A two-dimensional donor with Rashba coupling, in a Zeeman field

In effective atomic units, H = ½p² + 1.5(σ_xp_y − σ_yp_x) − σ_z − 1/r, with Pauli matrices σ. Enclose E, the lowest level with J_z = L_z + σ_z/2 = 3/2, in the 2D continuum.

Bounds, including intermediate ones, are rounded outwards (lower ones down, upper ones up), and each ε up to which W ≥ 0 is proved is rounded down. Gaps and percentages come from the printed numbers.

Without the attraction, H₀ has the lowest band ½p² − √((1.5p_y)² + (1.5p_x)² + 1²). At its minimum the spin makes an angle with the field whose cosine is 4/9, and the energy is E₀ = −1.5²/2 − 1²/4.5 = −97/72.

Absorbing the coupling into a matrix gauge field costs at most (2.25 + 2.25)/2, so the diamagnetic inequality gives E ≥ −2 − 2.25 − 1 = −5.25. Giving 0.155p² to the attraction puts its lowest level in this sector, n = 3/2, at −(2/9)/0.31. Then the band of H₀ − 0.155p² starts at −1.5²/1.38 − 0.69·1²/4.5 ≥ −1.7838. Together, E ≥ −2.5007. From above, the trial function r e^(−λr) with n, m, spin = 3/2, 1, ↑ has ⟨H⟩ = 0.5λ² − (2/3)λ − 1, and λ = 0.67 gives E ≤ −1.2222.

To prove E ≥ ε, show that H − ε has no negative eigenvalue. For a share t of the kinetic energy, write H − ε = [t(p² + λ²)/2 − 1/r] + W. The bracket is diagonal in the Sturmians, which are Coulomb functions with the common exponent λ and ⟨1/r⟩ = 1. Its entries are tλn − 1, with n = radial nodes + |m| + ½, so only the first few are negative. If W ≥ 0, then W ≥ WP(PWP)⁻¹PW for any projector P (Aronszajn), and with P on a few Sturmians that leaves a finite matrix. For one function φ, with w = ⟨s, Wφ⟩ on each Sturmian s, the determinant changes sign, so that one negative eigenvalue is lifted, if ⟨φ, Wφ⟩ + Σw²/(tλn − 1) < 0. Sturmians left out of a table have w = 0.

Take t = 0.26, λ = 2.2 and ε = −2.32. Then the band of H₀ − 0.13p² starts at −1.5²/1.48 − 0.74·1²/4.5 ≥ −1.68472. That is at least ε + tλ²/2 = −1.6908, so W ≥ 0. For the single Sturmian φ with n, m, spin = 3/2, 1, ↑,
  Wφ = [2.442/r − 0.1 + 1.5(σ_xp_y − σ_yp_x) − σ_z]φ.
The table has each operator's element between s and φ at λ = 1. By scaling, w is their sum with the weights −0.1/2.2 ≈ −0.045455, 1.5 and −1/2.2 ≈ −0.45455, plus 2.442 for s = φ.
s (n, m, spin) | overlap | σ_xp_y − σ_yp_x | σ_z | w | tλn − 1 | w²/(tλn − 1)
3/2, 1, ↑ | 3/2 | 0 | 3/2 | 1.692 | −0.142 | −20.16
5/2, 1, ↑ | −√3/2 | 0 | −√3/2 | 0.4330 | 0.43 | 0.4360
5/2, 2, ↓ | 0 | √3 | 0 | 2.598 | 0.43 | 15.70
The last column and ⟨φ, Wφ⟩ = 1.692 add up to −2.3 < 0. That lifts the bracket's only negative entry, so E ≥ −2.32.

A mixture φ = Σ c·s does better, at t = 0.27, λ = 1.8 and ε = −2.168. Then the band of H₀ − 0.135p² starts at −1.5²/1.46 − 0.73·1²/4.5 ≥ −1.70332. That covers ε + tλ²/2 = −1.7306. With ⟨X⟩ for ⟨s, Xφ⟩ at λ = 1.8,
  w = ⟨s, Wφ⟩ = 1.314·n·c + 0.548⟨1⟩ + 1.5⟨σ_xp_y − σ_yp_x⟩ − ⟨σ_z⟩.
s (n, m, spin) | c | ⟨1⟩ | ⟨σ_xp_y − σ_yp_x⟩ | ⟨σ_z⟩ | w | tλn − 1 | w²/(tλn − 1)
3/2, 1, ↑ | 20 | 16.67 | −17.32 | 16.67 | 5.905 | −0.271 | −128.7
5/2, 1, ↑ | 0 | −7.26548 | −2.23607 | −7.26548 | −0.07011 | 0.215 | 0.023
5/2, 2, ↓ | −10 | −13.2678 | 36.7623 | 13.2678 | 1.755 | 0.215 | 14.33
7/2, 1, ↑ | −3 | −5.833 | 9.810 | −5.833 | 3.555 | 0.701 | 18.03
7/2, 2, ↓ | −1 | 3.3046 | 0 | −3.3046 | 0.5165 | 0.701 | 0.38
9/2, 1, ↑ | 0 | 3.2275 | 1.2247 | 3.2275 | 0.3782 | 1.187 | 0.12
9/2, 2, ↓ | 1 | 3.462 | −8.216 | −3.462 | −1.052 | 1.187 | 0.9324
11/2, 1, ↑ | 0 | 0 | −1.732 | 0 | −2.598 | 1.673 | 4.034
11/2, 2, ↓ | 0 | −1.273 | 0 | 1.273 | −1.971 | 1.673 | 2.322
Here Σ cw = 88.32 and the last column sums to −88.53. Their total is negative, so E ≥ −2.168.

Now P takes all Sturmians with n ≤ N. The upper bound is Rayleigh–Ritz's in the same shells, with its own λ, and both are checked in interval arithmetic.
N | functions | λ | t | lower | upper | gap/binding | seconds, given λ
3/2 | 1 | 2.1 | 0.27 | −2.30 | −1.22 | 1.3 | 0.01
5/2 | 3 | 1.9 | 0.27 | −2.193 | −2.086 | 0.13 | 0.009
7/2 | 5 | 2.3 | 0.213 | −2.169 | −2.133 | 0.045 | 0.01
11/2 | 9 | 2.3 | 0.21 | −2.15690 | −2.1546 | 0.0028 | 0.009
15/2 | 13 | 2 | 0.247 | −2.156229 | −2.156116 | 1.4e-4 | 0.01
21/2 | 19 | 2 | 0.247 | −2.15618985 | −2.15618898 | 1.1e-6 | 0.01
29/2 | 27 | 2 | 0.24 | −2.1561895451 | −2.1561895432 | 2.3e-9 | 0.009
The binding energy obeys 0.8089673209 ≤ E₀ − E ≤ 0.8089673229, and relative gaps use its lower end. The earlier lower bounds fall short of the best upper one by 382% (diamagnetic inequality), 43% (shared kinetic energy), 20% (one-function projection) and 1.5% (mixture).

Perturbation theory from −2/9 adds −1 at first order, and −4.5 (|m| = 2) at second order. Its total, −5.72, is below the best lower bound by 441% of the binding energy.

At N = 15/2 and λ = 2, a small t leaves more Sturmians with tλn < 1, and a large t makes W ≥ 0 fail sooner:
t | 1/(tλ) | W ≥ 0 is proved up to ε = | lower
0.02 | 25.0 | −1.4058 | none found
0.06 | 8.33 | −1.5257 | none found
0.1 | 5.00 | −1.6500 | −2.15705
0.247 | 2.02 | −2.1554 | −2.156229
0.49 | 1.02 | −3.2993 | −3.30

The best Ritz function's moments (uncertified), with the first trial's in brackets, are ⟨1/r⟩ ≈ 1.04 (0.447), ⟨r⟩ ≈ 1.18 (2.99), ⟨σ_xp_y − σ_yp_x⟩ ≈ −1.59 (0) and ⟨σ_z⟩ ≈ 0.440 (1.00). The weights of abs(m) = 1 and 2 are 0.7202 and 0.2798.

Other levels, bounded the same way:
sector | level | lower | upper | level − E ≥ | ≤
J_z = 1/2 | 1 | −4.37822 | −4.37812 | −2.22204 | −2.22193
J_z = −1/2 | 1 | −3.52459 | −3.52458 | −1.36841 | −1.36839
J_z = −3/2 | 1 | −2.00533 | −2.00531 | 0.15085 | 0.15088

Varying the Zeeman field:
Zeeman field | E₀ | binding at least | at most
0 | −1.125 | 0.76621 | 0.76623
0.5 | −85/72 | 0.79788 | 0.79789
1 | −97/72 | 0.80896 | 0.80897
2 | −145/72 | 0.72684 | 0.72685
4 | −4 | 0.42992 | 0.42993
So the binding energy isn't monotonic in it.